Six bosons on Haldane's sphere at 2l = 11 with V₀ and V₂ repulsion

N = 6 bosons share the 12 orbitals of one Landau level on a sphere, a finite shell with l = 11/2. That is one flux quantum above the value 2l = 2 N − 2 of Laughlin's ν = 1/2 state. With n_m the number of pairs of angular momentum 2l − m (m even), and Haldane's pseudopotentials V_m as coefficients,
H = n₀ + 0.25 n₂.
Bound the ground-state energy E.

Bounds are rounded outwards (lower ones down, upper ones up), and the certificate's constant down. Gaps come from the printed numbers.

The 6 numbers n_m ≥ 0 sum to 15. Spread evenly over the pair states they give 5.34, the mean energy of all 12,376 states. The occupations 200000300001 of the L_z orbitals give E ≤ 3.19. An unrestricted condensate (60 ms) gives E ≤ 4.12. The best vector in 480 occupation states (10 ms) gives E ≤ 1.57. Gaps to the best upper bound are given as shares of the 3.77 gained below that mean.

Minimizing ⟨H⟩ over mean n_m, under conditions that every state obeys, bounds E from below. The rank-k density multipole has the square G_k = 6 + 2 Σ R_k(m) n_m ≥ 0, where the 6j symbol in R_k(m) = 12(−1)^m{11/2 11/2 11−m; 11/2 11/2 k} makes it a polynomial in x = (11 − m)(12 − m)/71.5 − 1: R₁ = x, R₂ = (429 x² + 6 x − 143)/280.
With G₁ alone, the minimum 0.13 has n₂ = 9/17 and n₄ = 246/17, where R₁ ≈ 0.259, −0.217 and G₁ = 0. Dually, with rounded multipliers, every V_m ≥ 0.1139 + 0.5257 R₁, and Σ R_k n_m ≥ −3, so E ≥ 15·0.1139 − 3·0.5257 ≥ 0.13.
With G₁ and G₂ alone, the minimum 1.14 has n₂ ≈ 4.58, n₄ ≈ 7.88 and n₁₀ ≈ 2.55, where R₂ ≈ −0.403, −0.443, 0.916 and G₁ = G₂ = 0. Dually, again with rounded multipliers, every V_m ≥ 0.2323 + 0.5018 R₁ + 0.2788 R₂, so E ≥ 15·0.2323 − 3·0.7806 ≥ 1.14.
Each row gives the bound, and the multipole that its minimum violates most, both from unrounded n_m.
conditions | E ≥ | gap | worst multipole | time
G_k, k ≤ 1 | 0.13 | 38% | G₂ = −7.3 | <1 ms
G_k, k ≤ 2 | 1.14 | 11% | all ≥ 0 | <1 ms

A rounded certificate for the full linear program subtracts
0.251 G₁ + 0.139 G₂
from H, leaving the constant −2.3400 and pair energies ≥ 0.2320. So E ≥ 15·0.2320 − 2.3400 ≥ 1.14. The best trial state's excess of 0.43 over that sits, by unrounded values, in G₂ (32%), n₆ (30%), G₁ (20%) and n₈ (15%), with the other 3% in smaller terms.

In all, 1.14 ≤ E ≤ 1.57.

The mean n_m at each optimum, and the structure factor from all the unrounded n_m (uncertified):
m | x | spread evenly | linear program | best trial
0 | 0.85 | 4.42 | 0 | 0.07
2 | 0.26 | 3.65 | 4.58 | 5.98
4 | −0.22 | 2.88 | 7.88 | 4.24
6 | −0.58 | 2.12 | 0 | 2.10
8 | −0.83 | 1.35 | 0 | 1.69
10 | −0.97 | 0.58 | 2.55 | 0.92
G_k/6 for k = 1, …, 11, linear program: 0, 0, 0.45, 2.42, 0.33, 1.29, 1.76, 2.16, 1.84, 0.70, 1.74.
Best trial: 0.06, 0.16, 0.57, 1.35, 1.42, 1.53, 1.66, 1.63, 1.48, 1.40, 1.53.

With the same H and other fluxes:
2l | E ≥ | E ≤
9 | 2.06 | 2.53
10 | 1.54 | 1.79
11 | 1.14 | 1.57
12 | 0.76 | 1.27
The cusp E(10) + E(12) − 2E(11) lies between −0.84 and 0.78, which leaves its sign open.